Closed-form bounds for a benzenoid C₃₃H₁₉ radical of eight rings in the Hubbard model

The molecule is C₃₃H₁₉, with the SMILES [CH]1C=CC=C2C=C3C(=CC4=CC5=C(C6=CC=CC3=C46)C3=C(C=CC4=CC=CC=C43)C=C5)C=C12. Its 33 carbons, numbered in that order, have one π orbital each, and the 40 bonds are 1–2–…–19, 20–21–…–29, 30–31, 32–33, 1–33, 5–33, 7–18, 8–32, 10–19, 12–31, 13–20, 14–19, 20–29, 21–30 and 24–29. The Hamiltonian is H = −t Σ hᵢⱼ + U Σ nᵢ↑nᵢ↓, where hᵢⱼ = Σσ (c†ᵢσ cⱼσ + h.c.) hops along a bond. Here t = 1 and U = 12, so energies are in units of t.

We bracket E₀, the lowest energy of this finite lattice model with 33 π electrons, from the bond graph and its spectrum. Working figures are rounded, while bounds come from interval arithmetic.

Bounds are rounded outwards (lower ones down, upper ones up), and working figures to the nearest. Gaps and percentages come from the printed bounds.

The graph is bipartite, with the 17 atoms 1, 3, 5, 7, 9, 11, 13, 15, 17, 19, 21, 23, 25, 27, 29, 31 and 32 on one sublattice and 16 on the other, so by Lieb's theorem the ground state has spin 1/2. Its adjacency matrix A has one zero eigenvalue, and the others are ±x, where y = x² solves y¹⁶ − 40y¹⁵ + 719y¹⁴ − … + 5868 = 0. So x = 2.6153, 2.4415, 2.2480, 2.0093, 1.8100, 1.7293, 1.4760, 1.4142, 1.3157, 1.2611, 1.0974, 1 (twice), 0.6780, 0.6489 and 0.5075. Dropping the repulsion gives E₀ ≥ −2Σx ≥ −46.505.

At half filling the repulsion equals 6Σ(nᵢ − 1)². Give each atom all of its repulsion and half of each hop. Its d neighbours act as one orbital with hopping √d/2, so that star's lowest energy is 3 − √(9 + d). With 19 of degree 2 and 14 of degree 3, E₀ ≥ −19×0.3167 − 14×0.4642 = −12.5161.

Langer and Mattis's bound splits H − 99 by spin, into two copies of Tσ + 3Σsᵢ(nᵢσ − ½), where Tσ is one spin's hopping and sᵢ = 2nᵢ,−σ − 1 = ±1 is conserved. With s the diagonal matrix of those signs, each is at least −½tr√(A² + 9 − 3(As + sA)). Changing sign on one sublattice reverses only the last term, so by concavity it can be dropped:
E₀ ≥ 99 − tr√(A² + 9) ≈ 99 − 2(3.9799 + 3.8679 + 3.7488 + 3.6107 + 3.5037 + 3.4627 + 3.3434 + 3.3166 + 3.2758 + 3.2543 + 3.1944 + 2×3.1623 + 3.0757 + 3.0694 + 3.0426) − 3 = −12.1410, and the certified bound is E₀ ≥ −12.142.

For upper bounds, let the two spins fill the negative levels of −A with opposite staggered potentials ±Δ. At Δ = 5.8, with ω = √(x² + Δ²), each eigenvalue ±x contributes −x²/ω to the hopping energy and Δ/ω to the total staggered moment.

x | eigenvalues | ω | x²/ω | Δ/ω
2.6153 | 2 | 6.3624 | 1.0750 | 0.9116
2.4415 | 2 | 6.2929 | 0.9472 | 0.9217
2.2480 | 2 | 6.2204 | 0.8124 | 0.9324
2.0093 | 2 | 6.1382 | 0.6577 | 0.9449
1.8100 | 2 | 6.0759 | 0.5392 | 0.9546
1.7293 | 2 | 6.0523 | 0.4941 | 0.9583
1.4760 | 2 | 5.9849 | 0.3640 | 0.9691
1.4142 | 2 | 5.9699 | 0.3350 | 0.9715
1.3157 | 2 | 5.9474 | 0.2911 | 0.9752
1.2611 | 2 | 5.9355 | 0.2679 | 0.9772
1.0974 | 2 | 5.9029 | 0.2040 | 0.9826
1.0000 | 4 | 5.8856 | 0.1699 | 0.9855
0.6780 | 2 | 5.8395 | 0.0787 | 0.9932
0.6489 | 2 | 5.8362 | 0.0721 | 0.9938
0.5075 | 2 | 5.8222 | 0.0442 | 0.9962
0.0000 | 1 | 5.8000 | 0.0000 | 1.0000

The hopping energy is −13.0448, and the moment per atom is m = 0.96687. Each atom's double occupancy is (1 − mᵢ²)/4, and uneven moments only lower the total, so this spin-density wave's repulsion is at most 99(1 − m²) ≈ 6.4511, and E₀ ≤ −6.593. A self-consistent unrestricted determinant reaches −6.597.

A product of singlets puts the six-electron ground state on the hexagons {1, 2, 3, 4, 5, 33}, {12, 13, 20, 21, 30, 31}, {14, 15, 16, 17, 18, 19} and {24, 25, 26, 27, 28, 29} (at most −1.3998 each) and the two-electron one on 6–7, 8–32, 10–11 and 22–23 (6 − √40 = −0.3246 each), and leaves one electron on atom 9. The other 12 bonds average to zero, so E₀ ≤ −6.897.

With the product of singlets, −12.142 ≤ E₀ ≤ −6.897, a gap of 76% of that state's binding energy from separate atoms. Redoing the closed-form constructions at other U gives:

U | E₀ ≥ | ≤ spin-density wave | ≤ product of singlets | gap to the best of these
0.5 | −42.717 | −42.382 | −36.163 | 0.79%
1 | −39.343 | −38.262 | −32.650 | 2.8%
2 | −33.690 | −30.085 | −26.581 | 12%
4 | −25.641 | −18.300 | −17.988 | 40%
8 | −16.717 | −9.758 | −10.080 | 66%
16 | −9.450 | −4.968 | −5.226 | 81%